A Schur complement for the spin-1 XXZ model on two triangles that share a side

The bonds ⟨ij⟩ are 1–2, 1–3, 2–3, 2–4, 3–4. H = Σ J [Δ SᵢᶻSⱼᶻ − SᵢˣSⱼˣ − SᵢʸSⱼʸ], in the sector whose total Sᶻ is N below its maximum. Enclose the lowest eigenvalue E₀ for
  (a) N = 2; J = 2; Δ = 0
  (b) N = 2; J = 2 on 2–3 and 6 elsewhere; Δ = 3
  (c) N = 2; J = 2; Δ = −1/2

Bounds, including intermediate ones, are rounded outwards (lower ones down, upper ones up). Percentages come from the rounded numbers as printed.

(a) Label each site by its number m of steps down from Sᶻ = 1, and write each coefficient as ψ times the root of the product of the binomial coefficients C(2, m). No off-diagonal element is positive, so by Perron–Frobenius some ground state is nonnegative and has every symmetry. Up to the site permutations (1 4) and (2 3), the amplitudes (with their weights) are ψ₁ on 2000 (2), ψ₂ on 1100 (16), ψ₃ on 1001 (4), ψ₄ on 0200 (2), ψ₅ on 0110 (4). The weight w counts the configurations that share an amplitude, times that product. H is symmetric for the squared norm Σ wψ², and ⟨H⟩ = Σ wψ(Hψ)/Σ wψ². On the amplitudes, H acts as
  (Hψ)₁ = −8ψ₂
  (Hψ)₂ = −ψ₁ − 2ψ₂ − 2ψ₃ − ψ₄ − 2ψ₅
  (Hψ)₃ = −8ψ₂
  (Hψ)₄ = −8ψ₂ − 4ψ₅
  (Hψ)₅ = −8ψ₂ − 2ψ₄

Single out ψ₂, which has the lowest diagonal entry. Call its index a, and write Hₐₖ for the coefficient of ψₖ in (Hψ)ₐ. The block Q of the other amplitudes has no positive off-diagonal element. So for any positive vector u, it exceeds the diagonal matrix of the ratios dₖ = (Qu)ₖ/uₖ by a sum of squares. Eliminating those amplitudes then proves H ≥ E, if E is below every dₖ and Σₖ HₐₖHₖₐ/(dₖ − E) ≤ Hₐₐ − E. With u = (1, …, 1) the ratios are 0, 0, −4, −2, and E = −8.78 passes:
  8/(0 + 8.78) + 16/(0 + 8.78) + 8/(−4 + 8.78) + 16/(−2 + 8.78) ≤ 6.7671 ≤ −2 + 8.78 = 6.78.

With u = (4, 4, 6, 5) the ratios are 0, 0, −10/3, −12/5, and E = −8.75 passes:
  8/(0 + 8.75) + 16/(0 + 8.75) + 8/(−10/3 + 8.75) + 16/(−12/5 + 8.75) ≤ 6.7395 ≤ −2 + 8.75 = 6.75.

For an upper bound, ψ = (7, 8, 7, 12, 10) has Hψ = (−64, −69, −64, −104, −88) and ⟨H⟩ = (−896 − 8832 − 1792 − 2496 − 3520)/(98 + 1024 + 196 + 288 + 400) = −8768/1003 ≤ −8.7417. Second-order perturbation theory, Hₐₐ − Σₖ HₐₖHₖₐ/(Hₖₖ − Hₐₐ), gives −2 − 4 − 8 − 4 − 8 = −26, provably too low.

Hence −8.75 ≤ E₀ ≤ −8.7417, a gap of 0.095% of the trial energy's depth below the best unsymmetrized configuration (at 0). Numerically (uncertified) E₀ ≈ −8.74456, so the lower bound has 66% of the slack.

(b) Now
  (Hψ)₁ = 6ψ₁ − 24ψ₂
  (Hψ)₂ = −3ψ₁ + 16ψ₂ − 6ψ₃ − 3ψ₄ − 6ψ₅
  (Hψ)₃ = −24ψ₂ + 6ψ₃
  (Hψ)₄ = −24ψ₂ − 6ψ₄ − 4ψ₅
  (Hψ)₅ = −24ψ₂ − 2ψ₄

Single out ψ₄. With u = (5, 4, 5, 8) the ratios are −66/5, −29/4, −66/5, −12, and E = −16.1 passes:
  72/(−29/4 + 16.1) + 8/(−12 + 16.1) ≤ 10.0869 ≤ −6 + 16.1 = 10.1.

For an upper bound, ψ = (7, 6, 7, 20, 12) has Hψ = (−102, −99, −102, −312, −184) and ⟨H⟩ = (−1428 − 9504 − 2856 − 12480 − 8832)/(98 + 576 + 196 + 800 + 576) ≤ −15.6277. Second-order perturbation theory gives −6 − 36/11 − 4/3 ≈ −10.606, provably too high.

Hence −16.1 ≤ E₀ ≤ −15.6277, a gap of 4.9% of the trial energy's depth below the best unsymmetrized configuration (at −6). Numerically E₀ ≈ −15.6364, so the lower bound has 98% of the slack.

(c) Now
  (Hψ)₁ = −ψ₁ − 8ψ₂
  (Hψ)₂ = −ψ₁ − 3ψ₂ − 2ψ₃ − ψ₄ − 2ψ₅
  (Hψ)₃ = −8ψ₂ − ψ₃
  (Hψ)₄ = −8ψ₂ + ψ₄ − 4ψ₅
  (Hψ)₅ = −8ψ₂ − 2ψ₄

Single out ψ₂. With u = (1, …, 1) the ratios are −1, −1, −3, −2, and E = −9.33 passes:
  8/(−1 + 9.33) + 16/(−1 + 9.33) + 8/(−3 + 9.33) + 16/(−2 + 9.33) ≤ 6.3278 ≤ −3 + 9.33 = 6.33.

For an upper bound, ψ = (7, 7, 7, 8, 8) has Hψ = (−63, −66, −63, −80, −72) and ⟨H⟩ = (−882 − 7392 − 1764 − 1280 − 2304)/(98 + 784 + 196 + 128 + 256) = −6811/731 ≤ −9.3173. Second-order perturbation theory gives −3 − 4 − 8 − 2 − 16/3 ≈ −22.333, provably too low.

Hence −9.33 ≤ E₀ ≤ −9.3173, a gap of 0.15% of the trial energy's depth below the best unsymmetrized configuration (at −1). Numerically E₀ ≈ −9.3246, so the upper bound has 57% of the slack.